Ground-state bootstrap of coupled anharmonic modes

On the whole of ℝ², with ħ = 1, H = ½(p_x² + p_y²) + V and
  V = −x² + x⁴ + y⁴ + 0.5x²y + 0.5y.
Bound the ground energy E₀ on both sides.

Bounds, including derived ones, are rounded outwards (lower ones down, upper ones up). Widths, growth factors and percentages come from the printed numbers, and keep two significant digits.

The ground state is invariant under x → −x. The partial derivatives of V are
  V_x = 4x³ + xy − 2x
  V_y = 4y³ + 0.5x² + 0.5
Stationarity, ⟨[H, O]⟩ = 0, gives
  O = xp_x: ⟨p_x²⟩ = 4⟨x⁴⟩ + ⟨x²y⟩ − 2⟨x²⟩
  O = yp_y: ⟨p_y²⟩ = 4⟨y⁴⟩ + 0.5⟨x²y⟩ + 0.5⟨y⟩
  O = p_y: 4⟨y³⟩ + 0.5⟨x²⟩ + 0.5 = 0
So E₀ = ⟨ε⟩, with ε = 3x⁴ + 3y⁴ + 1.25x²y − 2x² + 0.75y.

Every state has ⟨O†O⟩ ≥ 0, and the ground state also has ⟨O†[H, O]⟩ ≥ 0, as O cannot lower its energy. For O = ∂_x + W, with a polynomial W, these are ⟨P⟩ ≥ 0 and ⟨N⟩ ≥ 0, where
  P = xV_x + W² − W_x, N = ½V_xx − 2WV_x + 0.5|∇W|², and likewise in the other variables.

From below:
  O = ∂_x + 0.7x: P₁ = 4x⁴ + x²y − 1.51x² − 0.7
  O = ∂_y + 0.2 + 1.2y + 0.4x² − 0.5y²: P₂ = 0.16x⁴ − 0.4x²y² + 4.25y⁴ + 1.46x²y − 1.2y³ + 0.16x² + 1.24y² + 1.98y − 1.16
  ε − 0.5P₁ − 0.5P₂ = 0.92x⁴ + 0.2x²y² + 0.875y⁴ + 0.02x²y + 0.6y³ − 1.325x² − 0.62y² − 0.24y + 0.93
This equals 0.32 + vᵀGv, where the positive pivots of G's Gaussian elimination show that it is a sum of squares:
  v = (y², x², y, 1), G = [0.875, 0.1, 0.3, −0.37; 0.1, 0.92, 0.01, −0.6625; 0.3, 0.01, 0.12, −0.12; −0.37, −0.6625, −0.12, 0.61], pivots ≈ 0.88, 0.91, 0.016, 0.024
Hence E₀ ≥ 0.32.

From above:
  O = ∂_x + 3x: N₃ = −24x⁴ − 6x²y + 18x² + 0.5y + 3.5
  O = ∂_y + 2.7y: N₄ = −21.6y⁴ − 2.7x²y + 6y² − 2.7y + 3.645
  −ε − 0.13N₃ − 0.19N₄ + 0.12V_y = 0.12x⁴ + 1.104y⁴ + 0.043x²y + 0.48y³ − 0.28x² − 1.14y² − 0.302y − 1.08755
This equals −1.6 + vᵀGv:
  v = (y², x², y, 1), G = [1.104, 0, 0.24, −0.6; 0, 0.12, 0.0215, −0.14; 0.24, 0.0215, 0.06, −0.151; −0.6, −0.14, −0.151, 0.51245], pivots ≈ 1.1, 0.12, 0.0040, 0.018
Hence E₀ ≤ 1.6.

Give weight 1 to x and y and weight 2 to each momentum. Both conditions, for all O up to a total weight, and stationarity, for products of two such O, form a semidefinite program in the moments. Its least and greatest ⟨H⟩ bound E₀, and its duals are checked exactly. The width between the bounds is relative to the zero-point energy, E₀ − min V ≈ 1.52.

constraints | free moments | lower | upper | width | seconds
⟨V⟩ with position moments only | 8 | −0.5931 | none | — | 0.02
weight 2, without ⟨O†[H, O]⟩ ≥ 0 | 7 | 0.36 | none | — | 0.03
weight 2 (8 operators) | 10 | 0.36 | 1.57 | 0.80 | 0.06
weight 3 (16 operators) | 20 | 0.911 | 1.05 | 0.091 | 0.09
weight 4 (30 operators) | 30 | 0.923643 | 0.9284 | 0.0031 | 0.2
weight 5 (50 operators) | 48 | 0.92372311 | 0.923743 | 1.3×10⁻⁵ | 0.6
weight 6 (80 operators) | 65 | 0.92372350 | 0.92372370 | 1.3×10⁻⁷ | 3

Trial states give E₀ ≤ 0.9269 (Hartree product) and E₀ ≤ 0.92372352 (44 oscillator states a variable). The bootstrap's upper bound passes the first at weight 5.

With constraints left out at weight 4, each bound's distance from the opposite end of the best interval, [0.92372350, 0.92372352], grows by the factor in brackets:

restriction | lower | upper
momenta appear in no product | 0.901 (×280) | 1.56 (×140)
no product of two momenta | 0.92294 (×9.7) | 0.9293 (×1.2)
⟨O†O⟩ only without momenta | 0.51 (×5100) | 1.16 (×51)
⟨O†[H, O]⟩ ≥ 0 only to weight 3, stationarity kept | 0.912 (×150) | 1.05 (×27)
⟨O†O⟩ only to weight 3 | 0.913 (×130) | 0.991 (×14)

The same constraints bound other means. The further columns are uncertified.

mean of | certified at weight 4 | a loose optimum at weight 2, without ⟨O†[H, O]⟩ ≥ 0 | Hartree product state
y | [−0.2259, −0.2240] | −0.19 | −0.23
x² | [0.3938, 0.4012] | 0.68 | 0.40
y² | [0.3249, 0.3261] | 0.40 | 0.32
x²y² | [0.1329, 0.1362] | 0.27 | 0.13
x⁴ | [0.3936, 0.3990] | 0.46 | 0.39
p_x² | [0.6860, 0.6921] | 0.37 | 0.69

The variance of x is at least 0.393, so the dipole sum rule makes its polarizability at least 4 × 0.393² ≥ 0.617. A Gaussian with variances 0.35 and 0.26, centred at (0, −0.2), gives E₀ ≤ 0.9873, above the best upper bound by 4.2% of the zero-point energy. The harmonic approximation min V + ½Σω, with min V ≈ −0.593 and ω ≈ 1.93, 2.37, gives 1.557, which is provably too high.